Weighted clusters for the spin-1/2 Heisenberg model on the J₁–J₂ body-centred cubic lattice, J = (1, 0.4)

Spins 1/2 sit on the infinite J₁–J₂ body-centred cubic lattice. Its 3D cell has one site (A), and A(1,0,0) is A shifted by (1,0,0) cells. Each cell's seven bonds form two symmetry classes:
class 1, J₁ = 1: A–A(1,0,0), A–A(0,1,0), A–A(0,0,1), A–A(1,1,1) (first neighbours, making a connected net)
class 2, J₂ = 0.4: A–A(1,1,0), A–A(1,0,1), A–A(0,1,1) (second neighbours, making separate nets)
H = Σ J Sᵢ·Sⱼ counts each bond once, with ħ = 1. Bound the ground-state energy per site, e.

Bounds are rounded outwards (lower ones down, upper ones up), and a tiny safety margin can shift even round values. Gaps and percentages come from the printed numbers.

Let c₁, c₂ be the means of ⟨S·S⟩ over each class. Then e = 4c₁ + 1.2 c₂. Adding angular momenta shows 8c₁ ≥ −5/2 on an eight-arm star and 6c₁ + 3c₂ ≥ −7/4 on a triangular bipyramid (A, A(1,0,0), A(0,−1,−1), A(0,−1,0), A(0,0,−1)). Multiplying by 0.2 and 0.4 and summing gives e ≥ −1.2000.

Any state bounds e from above. These repeat a unit along the given cell vectors, perhaps with commuting or disjoint gates on top, so that interval arithmetic can evaluate them on the infinite lattice.
optimized unit | repeated by | e ≤
two unentangled spins | (1,1,0) (1,0,1) (0,1,1) | −0.7 + 10⁻⁶
two spins with 14 commuting gates exp(−iθSᶻSᶻ), one a bond, in local axes | (1,1,0) (1,0,1) (0,1,1) | −0.8559
one 16-site cluster | (2,2,0) (2,0,2) (0,2,2) | −0.7887
one 16-site cluster joined by four 4-site gates | (2,2,0) (2,0,2) (0,2,2) | −0.8319

For Anderson's cluster bound, spread one cell's total couplings, 4 for c₁ and 1.2 for c₂, over the matching terms in a cluster, to make an operator W. Averaged over its symmetry copies, ⟨W⟩ = e in the ground state, so e ≥ λ for its lowest eigenvalue λ. The weights can be tuned, and other terms added with weights that cancel over equivalent places, since neither changes that average. These are six of 50 clusters tried with tuned weights, each the best trade-off of bound and simplicity in its size range, except IV, picked as a weaker contrast:
I, A with four of its 14 neighbours: A, A(−1,0,0), A(0,1,0), A(0,0,1), A(−1,−1,−1)
II, A with six of its 14 neighbours: A, A(0,−1,0), A(0,0,−1), A(1,1,1), A(0,1,0), A(0,0,1), A(−1,−1,−1)
III, a class-2 square with six of its 34 neighbours and one further site: A, A(1,1,0), A(1,0,−1), A(0,−1,−1), A(0,0,−1), A(1,0,0), A(−1,0,−2), A(−1,0,−1), A(0,1,−1), A(0,0,−2), A(−1,−1,−2)
IV, a class-2 bond with ten of its 22 neighbours: A, A(1,1,0), A(−1,−1,0), A(2,2,0), A(−1,0,0), A(0,−1,0), A(0,0,1), A(2,1,0), A(1,2,0), A(1,1,−1), A(−1,−1,−1), A(2,2,1)
V, a class-2 square with nine of its 34 neighbours: A, A(1,1,0), A(1,0,−1), A(0,−1,−1), A(0,0,−1), A(0,1,0), A(1,1,−1), A(−1,−1,−1), A(0,−1,−2), A(−1,0,−1), A(0,1,−1), A(0,0,−2), A(−1,−1,−2)
VI, A with its 14 neighbours: A, A(1,1,0), A(−1,−1,0), A(1,0,1), A(−1,0,−1), A(0,1,1), A(0,−1,−1), A(1,0,0), A(−1,0,0), A(0,1,0), A(0,−1,0), A(0,0,1), A(0,0,−1), A(1,1,1), A(−1,−1,−1)

The table has certified lower bounds on e, with the number of free weights in brackets. The gap is from a row's best bound to the best trial state's energy, relative to that energy's magnitude, 0.8559.
cluster | sites | bonds by class | equal weights | tuned weights | added pair terms | added four-site terms | gap | seconds
I | 5 | 4+3 | −1.5001 | −1.2515 (1) | none free | none free | 46% | <0.1
II | 7 | 6+6 | −1.1001 | none free | none free | none free | 29% | <0.1
III | 11 | 16+14 | −1.0751 | −0.9543 (3) | −0.9520 (4) | −0.9512 (27) | 11% | 0.9
IV | 12 | 16+11 | −1.2435 | −1.1284 (3) | −1.1232 (4) | −1.1197 (6) | 31% | 0.9
V | 13 | 24+16 | −1.0952 | −0.9521 (3) | −0.9517 (5) | −0.9511 (66) | 11% | 5
VI | 15 | 32+18 | −1.0934 | −0.9517 (2) | −0.9517 (3) | not run | 11% | 5
On V, tuned weights close 60% of the gap from −1.0952, added pair terms 0.17% and added four-site terms 0.25%. The 11 sites of III beat the 12 of IV by 0.1685.

Number the sites of V from 1 to 13. Each row's terms share its weight evenly.
for | terms | equal weight | mean in a ground state of that W | tuned weight
c₁ | 1–5, 2–5, 3–5, 4–5, 5–10, 5–11, 5–12, 5–13 | 4/3 | −0.293 | 3.79
c₁ | 1–6, 1–8, 2–6, 2–7, 3–7, 3–9, 4–8, 4–9, 6–10, 6–11, 7–11, 7–12, 8–10, 8–13, 9–12, 9–13 | 8/3 | −0.364 | 0.21
c₂ | 1–2, 1–4, 2–3, 3–4, 10–11, 10–13, 11–12, 12–13 | 0.6 | 0.213 | 0.24
c₂ | 1–10, 2–11, 3–12, 4–13 | 0.3 | 0.250 | 0.75
c₂ | 5–6, 5–7, 5–8, 5–9 | 0.3 | 0.212 | 0.21
Equal weights let c₁ be −0.364 on 1–6 but −0.293 on the equivalent 1–5. Tuning gives these two terms the weights 0.013 and 0.47, and both means become −0.307 in a mixture of the tuned W's lowest states. For total Sᶻ = 1/2, 3/2, 5/2, 7/2, 9/2, W's lowest levels are −0.9520, −0.9520, −0.9520, −0.9516, −0.9492, and no other sector goes below the least of them. With these rounded weights, interval Cholesky factorization proves W ≥ −0.9521, so e ≥ −0.9521.

That optimum still tells apart operators that the lattice makes equivalent. Added terms equalize the set below.
added terms | mean beforehand | weight
S·S on 1–3, 2–4, 10–12, 11–13 | 0.246 | −0.215
S·S on 1–11, 1–13, 2–10, 2–12, 3–11, 3–13, 4–10, 4–12 | 0.248 | 0.499
S·S on 6–7, 6–8, 7–9, 8–9 | 0.229 | −0.284
The five earlier weights are now 3.797, 0.203, 0.499, 0.499, 0.202. With this rounding, W ≥ −0.9517, so e ≥ −0.9517, a gain of 0.0004.

The best lower bound is the table's entry for V with added four-site terms, whose certificate isn't printed. So −0.9511 ≤ e ≤ −0.8559, which is 0.1559 to 0.2511 below the unentangled state's −0.7.
uncertified mean | optimum of cluster V | best trial state | difference × coefficient in e
c₁ | −0.3094 | −0.2821 | 0.1092
c₂ | 0.2388 | 0.2270 | −0.0142
The last column adds up to 0.0950, which differs from cluster V's gap of 0.0952 owing to rounding.

Retuning cluster V, without added terms, at other values of J₂ gives these bounds, beside its uncertified means:
J₂ | e ≥ | c₁ | c₂
−0.2 | −1.4001 | −0.31 | 0.25
0 | −1.2501 | −0.31 | 0.25
0.2 | −1.1001 | −0.31 | 0.25
0.6 | −0.8420 | −0.26 | 0.12
0.8 | −0.9357 | −0.03 | −0.35
1.2 | −1.3703 | −0.01 | −0.37
Used as a trial state at another J₂, the original ground state has energy e + (3c₂)(J₂ − 0.4), which can't be below that row's bound. Since e ≤ −0.8559, J₂ = 0.6 gives c₂ ≥ (−0.8420 + 0.8559)/0.6 ≥ 0.023.